Ground-state bootstrap of a soft mode with two components

On the whole of ℝ², with ħ = 1, H = ½(p_x² + p_y²) + V and
  V = −0.5(x² + y²) − 0.1(x² + y²)² + x²y² + 0.5(x² + y²)³ − 3(x + y).
Bound the ground energy E₀ on both sides.

Bounds, including derived ones, are rounded outwards (lower ones down, upper ones up). Widths, growth factors and percentages come from the printed numbers, and keep two significant digits.

Expanded, V = 0.5x⁶ + 1.5x⁴y² + 1.5x²y⁴ + 0.5y⁶ − 0.1x⁴ + 0.8x²y² − 0.1y⁴ − 0.5x² − 0.5y² − 3x − 3y. The ground state is invariant under (x, y) → (y, x). The partial derivatives of V are
  V_x = 3x⁵ + 6x³y² + 3xy⁴ − 0.4x³ + 1.6xy² − x − 3
  V_y = 3x⁴y + 6x²y³ + 3y⁵ + 1.6x²y − 0.4y³ − y − 3
Stationarity, ⟨[H, O]⟩ = 0, gives
  O = xp_x: ⟨p_x²⟩ = 3⟨x⁶⟩ + 6⟨x⁴y²⟩ + 3⟨x²y⁴⟩ − 0.4⟨x⁴⟩ + 1.6⟨x²y²⟩ − ⟨x²⟩ − 3⟨x⟩
  O = p_x: 3⟨x⁵⟩ + 6⟨x³y²⟩ + 3⟨xy⁴⟩ − 0.4⟨x³⟩ + 1.6⟨xy²⟩ − ⟨x⟩ − 3 = 0
So E₀ = ⟨ε⟩, with ε = 2x⁶ + 6x⁴y² + 6x²y⁴ + 2y⁶ − 0.3x⁴ + 2.4x²y² − 0.3y⁴ − x² − y² − 4.5x − 4.5y.

Every state has ⟨O†O⟩ ≥ 0, and the ground state also has ⟨O†[H, O]⟩ ≥ 0, as O cannot lower its energy. For O = ∂_x + W, with a polynomial W, these are ⟨P⟩ ≥ 0 and ⟨N⟩ ≥ 0, where
  P = xV_x + W² − W_x, N = ½V_xx − 2WV_x + 0.5|∇W|², and likewise in the other variables.

From below:
  O = ∂_x − 1.41 + 1.06x + 0.108y + 0.398x² + 0.5xy − 0.19y² + 0.609x³ − 0.257x²y + 0.795xy² + 0.187y³: P₁ = 3.370881x⁶ − 0.313026x⁵y + 7.034359x⁴y² − 0.180864x³y³ + 3.535907x²y⁴ + 0.29733xy⁵ + 0.034969y⁶ + 0.484764x⁵ + 0.404428x⁴y + 0.1444x³y² + 1.041512x²y³ − 0.1151xy⁴ − 0.07106y⁵ + 1.049484x⁴ − 0.015296x³y + 3.328648x²y² + 0.37816xy³ + 0.076492y⁴ − 0.87362x³ + 1.870708x²y − 2.5367xy² − 0.56838y³ − 2.82576x² − 0.66704xy − 0.247536y² − 6.7852x − 0.80456y + 0.9281
  O = ∂_y − 1.41 + 0.108x + 1.06y − 0.19x² + 0.5xy + 0.398y² + 0.187x³ + 0.795x²y − 0.257xy² + 0.609y³: P₂ = 0.034969x⁶ + 0.29733x⁵y + 3.535907x⁴y² − 0.180864x³y³ + 7.034359x²y⁴ − 0.313026xy⁵ + 3.370881y⁶ − 0.07106x⁵ − 0.1151x⁴y + 1.041512x³y² + 0.1444x²y³ + 0.404428xy⁴ + 0.484764y⁵ + 0.076492x⁴ + 0.37816x³y + 3.328648x²y² − 0.015296xy³ + 1.049484y⁴ − 0.56838x³ − 2.5367x²y + 1.870708xy² − 0.87362y³ − 0.247536x² − 0.66704xy − 2.82576y² − 0.80456x − 6.7852y + 0.9281
  ε − 0.5P₁ − 0.5P₂ = 0.297075x⁶ + 0.007848x⁵y + 0.714867x⁴y² + 0.180864x³y³ + 0.714867x²y⁴ + 0.007848xy⁵ + 0.297075y⁶ − 0.206852x⁵ − 0.144664x⁴y − 0.592956x³y² − 0.592956x²y³ − 0.144664xy⁴ − 0.206852y⁵ − 0.862988x⁴ − 0.181432x³y − 0.928648x²y² − 0.181432xy³ − 0.862988y⁴ + 0.721x³ + 0.332996x²y + 0.332996xy² + 0.721y³ + 0.536648x² + 0.66704xy + 0.536648y² − 0.70512x − 0.70512y − 0.9281
This is −1.18 plus a sum of squares, whose exact Gram matrix has size 10.
Hence E₀ ≥ −1.18.

From above:
  O = ∂_x + 3.7x + 0.5y + 0.1xy − 0.1y² + 0.1x²y − 0.1y³: N₃ = −0.6x⁷y − 0.6x⁵y³ + 0.6x³y⁵ + 0.6xy⁷ − 0.6x⁶y + 0.6x⁵y² − 1.2x⁴y³ + 1.2x³y⁴ − 0.6x²y⁵ + 0.6xy⁶ − 22.2x⁶ − 2.92x⁵y − 44.4x⁴y² − 6.4x³y³ − 22.2x²y⁴ − 2.68xy⁵ + 0.08x⁴y − 0.08x³y² − 0.32x²y³ + 0.32xy⁴ + 10.465x⁴ + 0.6x³y − 2.85x²y² − 1.8xy³ + 1.545y⁴ + 0.01x³ + 0.78x²y − 0.21xy² − 0.54y³ + 6.855x² + 2.32xy + 0.075y² + 22.25x + 3.27y + 6.47
  O = ∂_y + 0.5x + 3.7y − 0.1x² + 0.1xy − 0.1x³ + 0.1xy²: N₄ = 0.6x⁷y + 0.6x⁵y³ − 0.6x³y⁵ − 0.6xy⁷ + 0.6x⁶y − 0.6x⁵y² + 1.2x⁴y³ − 1.2x³y⁴ + 0.6x²y⁵ − 0.6xy⁶ − 2.68x⁵y − 22.2x⁴y² − 6.4x³y³ − 44.4x²y⁴ − 2.92xy⁵ − 22.2y⁶ + 0.32x⁴y − 0.32x³y² − 0.08x²y³ + 0.08xy⁴ + 1.545x⁴ − 1.8x³y − 2.85x²y² + 0.6xy³ + 10.465y⁴ − 0.54x³ − 0.21x²y + 0.78xy² + 0.01y³ + 0.075x² + 2.32xy + 6.855y² + 3.27x + 22.25y + 6.47
  −ε − 0.15N₃ − 0.15N₄ − 0.43V_x − 0.43V_y = 1.33x⁶ + 0.84x⁵y + 3.99x⁴y² + 1.92x³y³ + 3.99x²y⁴ + 0.84xy⁵ + 1.33y⁶ − 1.29x⁵ − 1.35x⁴y − 2.52x³y² − 2.52x²y³ − 1.35xy⁴ − 1.29y⁵ − 1.5015x⁴ + 0.18x³y − 1.545x²y² + 0.18xy³ − 1.5015y⁴ + 0.2515x³ − 0.7735x²y − 0.7735xy² + 0.2515y³ − 0.0395x² − 0.696xy − 0.0395y² + 1.102x + 1.102y + 0.639
This is −0.4 plus a sum of squares, whose exact Gram matrix has size 10.
Hence E₀ ≤ 0.4.

Give weight 1 to x and y and weight 3 to each momentum. Both conditions, for all O up to a total weight, and stationarity, for products of two such O, form a semidefinite program in the moments. Its least and greatest ⟨H⟩ bound E₀, and its duals are checked exactly. The width between the bounds is relative to the zero-point energy, E₀ − min V ≈ 3.06.

constraints | free moments | lower | upper | width | seconds
⟨V⟩ with position moments only | 15 | −4.1684 | none | — | 0.01
weight 3, without ⟨O†[H, O]⟩ ≥ 0 | 14 | −1.173 | none | — | 0.02
weight 3 (12 operators) | 19 | −1.173 | −0.38 | 0.26 | 0.03
weight 4 (21 operators) | 34 | −1.1092 | −1.1001 | 0.0030 | 0.08
weight 5 (33 operators) | 52 | −1.105124 | −1.10464 | 1.6×10⁻⁴ | 0.2
weight 6 (51 operators) | 70 | −1.1050533 | −1.1050434 | 3.2×10⁻⁶ | 0.7
weight 7 (75 operators) | 97 | −1.10505042 | −1.10505039 | 9.8×10⁻⁹ | 2

Trial states give E₀ ≤ −0.94 (Hartree product) and E₀ ≤ −1.10505040 (44 oscillator states a variable). The bootstrap's upper bound passes the first at weight 4.

With constraints left out at weight 4, each bound's distance from the opposite end of the best interval, [−1.10505042, −1.10505040], grows by the factor in brackets:

restriction | lower | upper
momenta appear in no product | −1.121 (×3.8) | −0.48 (×130)
no O above weight 3 mixes variables | −1.128 (×5.5) | −0.87 (×47)
⟨O†O⟩ only without momenta | −2.25 (×280) | −0.92 (×37)
⟨O†[H, O]⟩ ≥ 0 only to weight 3, stationarity kept | −1.1102 (×1.2) | −1.091 (×2.8)
⟨O†O⟩ only to weight 3 | −1.173 (×16) | −0.72 (×78)

The same constraints bound other means. The further columns are uncertified.

mean of | certified at weight 4 | a loose optimum at weight 3, without ⟨O†[H, O]⟩ ≥ 0 | Hartree product state
x | [0.5667, 0.5693] | 0.57 | 0.55
x² | [0.5067, 0.5093] | 0.50 | 0.47
xy | [0.2764, 0.2799] | 0.28 | 0.30
x⁴ | [0.5158, 0.5229] | 0.55 | 0.44
p_x² | [1.535, 1.549] | 1.49 | 1.55

O = x − y − 0.18x² + 0.18y² − 0.01x³ + 0.12x²y − 0.12xy² + 0.01y³ has zero mean, ⟨O[H, O]⟩ ≤ 0.6348 and ⟨O²⟩ ≥ 0.293, so E₁ − E₀ ≤ 2.167 (diagonalization gives 2.123). A Gaussian with variances 0.15 and 0.15, centred at (0.55, 0.55), gives E₀ ≤ −0.832, above the best upper bound by 8.9% of the zero-point energy. The harmonic approximation min V + ½Σω, with min V ≈ −4.1683 and ω ≈ 1.240, 4.700, gives −1.1983, which is provably too low.